Casimir inequalities for the spin-2 Heisenberg J₁–J₂ chain

Each site n ∈ ℤ has a spin Sₙ of length 2 (ħ = 1), and

H = Σₙ [Sₙ·Sₙ₊₁ + Sₙ·Sₙ₊₂].

Bound the ground-state energy per site, e, in exact rationals by adding angular momenta.

Bounds and percentage ranges are rounded outwards (lower ends down, upper ends up), but a fraction's decimal after ≈ is rounded to the nearest. The gap and percentages come from the printed bounds.

Averaged over n, let x = ⟨Sₙ·Sₙ₊₁⟩ and y = ⟨Sₙ·Sₙ₊₂⟩, so that e = x + y. A block here is two groups of spins, with one coupling inside each and one between them. The pairs in a group of total length A add up to [A(A + 1) − Σs(s + 1)]/2, and groups of lengths A ≥ B have a scalar product in [−B(A + 1), AB]. A block's lowest level is a linear inequality on the means, and a linear program combines these.

Single bonds give x ≥ −6 and y ≥ −6, so e ≥ −6 − 6 = −12.

Blocks of three spins:
- With S₁ + S₃ of length 0, 1, 2, 3 or 4, 2 S₂·(S₁ + S₃) + 3 S₁·S₃ is at least −18, −21, −21, −16 or −8, so 4x + 3y ≥ −21 (the last optimum had −42).
- S₃·(S₁ + S₅) ≥ −2×(4 + 1), so y ≥ −5 (was −6).
Then e = (1/4)(4x + 3y) + (1/4)y ≥ −21/4 − 5/4 = −13/2 = −6.5. An optimal point is x = −3/2, y = −5.

Blocks of four spins:
- With S₂ + S₃ of length 0, 1, 2, 3 or 4, 3 (S₁ + S₄)·(S₂ + S₃) + 5 S₂·S₃ is at least −30, −40, −45, −45 or −40, so 11x + 6y ≥ −45 (was −93/2).
Then e = (1/11)(11x + 6y) + (5/11)y ≥ −45/11 − 25/11 = −70/11 ≈ −6.3636. An optimal point is x = −15/11, y = −5. Such blocks of five or six gain nothing in x and y alone.

Bring in the uncoupled p = ⟨Sₙ·Sₙ₊₃⟩ and q = ⟨Sₙ·Sₙ₊₄⟩, which must cancel in the end:
- Of the 25 choices of length for S₁ + S₅ and S₂ + S₄, −5 (S₁ + S₅)·(S₂ + S₄) + S₁·S₅ + 10 S₂·S₄ is least at (0, 0), (4, 1) and (4, 2), the first giving 0 − 6 − 60 = −66, so −10x + 10y − 10p + q ≥ −66.
- With S₁ + S₂ + S₄ + S₅ of length 0, 1, 2, 3, 4, 5, 6, 7 or 8, 5 S₃·(S₁ + S₂ + S₄ + S₅) + 2 (S₁·S₂ + S₁·S₄ + S₁·S₅ + S₂·S₄ + S₂·S₅ + S₄·S₅) is at least −24, −37, −48, −52, −54, −54, −52, −48 or −42, so 7x + 6y + 2p + q ≥ −27.
- With S₁ + S₂ of length 0, 1, 2, 3 or 4, −3 S₅·(S₁ + S₂) + 2 S₁·S₂ is at least −12, −16, −18, −18 or −16, so 2x − 3p − 3q ≥ −18.
- S₁·S₄ ≤ 2×2, so p ≤ 4.
Then e = (5/398)(−10x + 10y − 10p + q) + (29/199)(7x + 6y + 2p + q) + (21/398)(2x − 3p − 3q) − (3/398)p ≥ −165/199 − 783/199 − 189/199 − 6/199 = −1143/199 ≈ −5.7437. An optimal point is x = −303/199, y = −840/199, p = 4, q = 196/199.

All two-group blocks of up to six among seven consecutive spins, with 6 unknowns, give e ≥ −74/13 ≈ −5.6923 from 5 inequalities, a separate certificate that is not printed. The uncoupled p and q were picked with hindsight, by trying subsets of the means in this program's certificate.

From above, take products of blocks in which two groups at full length are coupled to their least total spin. The projection theorem gives the moments, and a bond between blocks has their product. Periods of 1, 2, 3, 4 and 6 sites were searched.
- Single spins, repeated every four sites: point S₁, S₄ up and S₂, S₃ down. Then x = (−2×4 + 2×4)/4 = 0 and y = −4, so e ≤ −4.
- Pairs: nothing lower was found.
- Up to four spins, repeated every four sites: couple S₁ + S₄ (spin 4) with S₃ to total spin 2, pointing up, so that, for example, ⟨S₁·S₃⟩ = −5, ⟨Sᶻ₁⟩ = 5/3 and ⟨Sᶻ₃⟩ = −4/3; point S₂ down. Then x = (−10/3 + 8/3 − 5 + 25/9)/4 = −13/18 and y = (−5 − 2×10/3 − 20/9)/4 = −125/36, so e ≤ −151/36 ≈ −4.1944.

Numerically, locally translation-invariant density matrices on 5 spins certify e ≥ −5.527 (0.8 s), and a matrix-product state of bond dimension 32 certifies e ≤ −5.227 (0.6 s). The gap between the rational bounds −74/13 (from all two-group blocks) and −151/36 is 1.50, about 29% of |e| ≈ 5.227. By the numerical bounds, the rational lower bound's own error is 11 to 32% of that gap.

The matrix-product state has x = −1.181, y = −4.047, p = 2.428 and q = 1.914 (uncertified). Its excess over −1143/199, which includes its own error, is the sum of each inequality's slack times its multiplier:

inequality | slack | multiplier | product
−10x + 10y − 10p + q ≥ −66 | 14.974 | 5/398 | 0.188
7x + 6y + 2p + q ≥ −27 | 1.221 | 29/199 | 0.178
2x − 3p − 3q ≥ −18 | 2.612 | 21/398 | 0.138
p ≤ 4 | 1.572 | 3/398 | 0.012

These products, from the rounded means, add up to 0.516.

With coupling J on the y bonds, e = x + Jy. Keep to coupled pairs. Other blocks then matter too:
- S₂·(S₁ + S₃) ≥ −2×(4 + 1), so x ≥ −5.
- With S₁ + S₃ of length 0, 1, 2, 3 or 4, 2 S₂·(S₁ + S₃) + S₁·S₃ is at least −6, −11, −15, −16 or −16, so 4x + y ≥ −16.
- With S₂ + S₃ of length 0, 1, 2, 3 or 4, 2 (S₁ + S₄)·(S₂ + S₃) + 5 S₂·S₃ is at least −30, −35, −35, −30 or −20, so 9x + 4y ≥ −35.

J | optimal x, y | e ≥
0 to 1/4 | −5, 4 | −5 + 4J
1/4 to 4/9 | −29/7, 4/7 | −29/7 + (4/7)J
4/9 to 6/11 | −3, −2 | −3 − 2J
6/11 to 4 | −15/11, −5 | −15/11 − 5J